Lower bounds from spin-reflection positivity for a ring of 14 sites in the attractive Hubbard model

The 14 sites have one orbital each, and the 14 bonds are 1–2–…–14 and 1–14. The Hamiltonian is H = −t Σ hᵢⱼ + U Σ nᵢ↑nᵢ↓, where hᵢⱼ = Σσ (c†ᵢσ cⱼσ + h.c.) hops along a bond. Here t = 1 and U = −6, so energies are in units of t.

E(N) is the lowest energy of this finite lattice model with N electrons. We certify E(6) and its even neighbours.

Bounds are rounded outwards (lower ones down, upper ones up), unless marked ≈. Differences and percentages come from the printed numbers.

Every multiplet of 6 electrons has a state with three of each spin. Its amplitudes form a 364×364 matrix W, indexed by the up and down occupations a and b. H acts as L(W) = TW + WT + D∘W, where T is the one-body operator for three spinless fermions, ∘ multiplies entries and D(a, b) = −6a·b. So D is minus a Gram matrix.

Replacing a Hermitian W by |W| can't raise that term and changes no other, so some lowest state has W₀ ⪰ 0 (Lieb). If W ≻ 0 and L(W) ⪰ eW, then E(6) tr(W₀W) = tr(W₀L(W)) ≥ e tr(W₀W). This matrix form of Barta's bound needs only 364×364 factorizations for 132,496 amplitudes. The one-electron levels are ±2, ±1.802 (twice), ±1.247 (twice) and ±0.445 (twice). W = 1 has L(W) = 2T − 18, so the lowest three give e ≈ 2×(−5.604) − 18 = −29.208. The best determinant found gives −20.02944 and a converged Lanczos vector −21.48911. Errors below are measured from the latter, as shares of the correlation energy between the two, 1.45967.

The matrix exp(−βT) is a number-projected BCS state, and multiplying its entries by exp(−gD), a Gutzwiller factor, keeps it positive. With tr W² = 1 and δ = 10⁻⁷ added to the diagonal, the largest e and the Rayleigh quotient bracket E(6) (a dash is below −100):

β | g = 0 | g = 0.05 | g = 0.1 | g = 0.2 | g = 0.3
0.15 | [−25.2, −20.2] | [−26.0, −19.8] | [−26.8, −19.4] | [−27.8, −18.8] | [−28.4, −18.4]
0.3 | [−23.3, −21.11] | [−23.7, −20.87] | [−24.8, −20.4] | [−26.5, −19.5] | [−27.6, −18.9]
0.4 | [−34, −21.06] | [−22.45, −21.16] | [−23.7, −20.86] | [−25.7, −19.9] | [−27.1, −19.1]
0.7 | [−93, −19.8] | [−35, −20.95] | [−22.41, −21.31] | [−23.9, −20.72] | [−25.8, −19.7]
1.5 | [–, −17.3] | [−56, −19.3] | [−31.3, −20.63] | [−24.4, −21.19] | [−24.4, −20.3]
3 | [–, −15.9] | [−67, −17.8] | [−40, −19.4] | [−29.2, −20.81] | [−27.0, −20.4]

The best lower bound here, at β = 0.7 and g = 0.1, errs by 63%, and the best upper bound, at the same point, by 12%. Lanczos vectors grown from W = 1 needn't be positive, so δ is tuned for their lower bounds.

steps | least eigenvalue of W | δ | E(6) ≥ | error | E(6) ≤ | error
4 | −8×10⁻⁴ | 0.03 | −23.00 | 104% | −21.187 | 21%
8 | −0.003 | 0.01 | −22.31 | 56% | −21.424 | 4.5%
12 | 3×10⁻⁴ | 0.01 | −23.15 | 114% | −21.470 | 1.3%
16 | 3×10⁻⁴ | 0.003 | −22.36 | 60% | −21.4852 | 0.27%
24 | 4×10⁻⁴ | 3×10⁻⁴ | −21.63 | 9.7% | −21.48910 | 0.00069%

After 57 Lanczos steps, W's eigenvalues begin 0.336, 0.260, 0.260, 0.193 and 0.193. With δ = 10⁻⁹ it proves −21.48912 ≤ E(6) ≤ −21.48911, in 0.6 s. Other sectors go the same way.

N | size of W | free electrons | E(N) ≥ | E(N) ≤ | E(N) − E(N − 2)
2 | 14 | −4.000 | −7.2112 | −7.2111 | –
4 | 91 | −7.604 | −14.3890 | −14.3889 | [−7.1779, −7.1777]
6 | 364 | −11.208 | −21.4892 | −21.4891 | [−7.1003, −7.1001]
8 | 1001 | −13.702 | −28.4560 | −28.4558 | [−6.9669, −6.9666]

So at N = 6 the next pair costs 0.1332 to 0.1337 more than the last, against 1.110 for free electrons.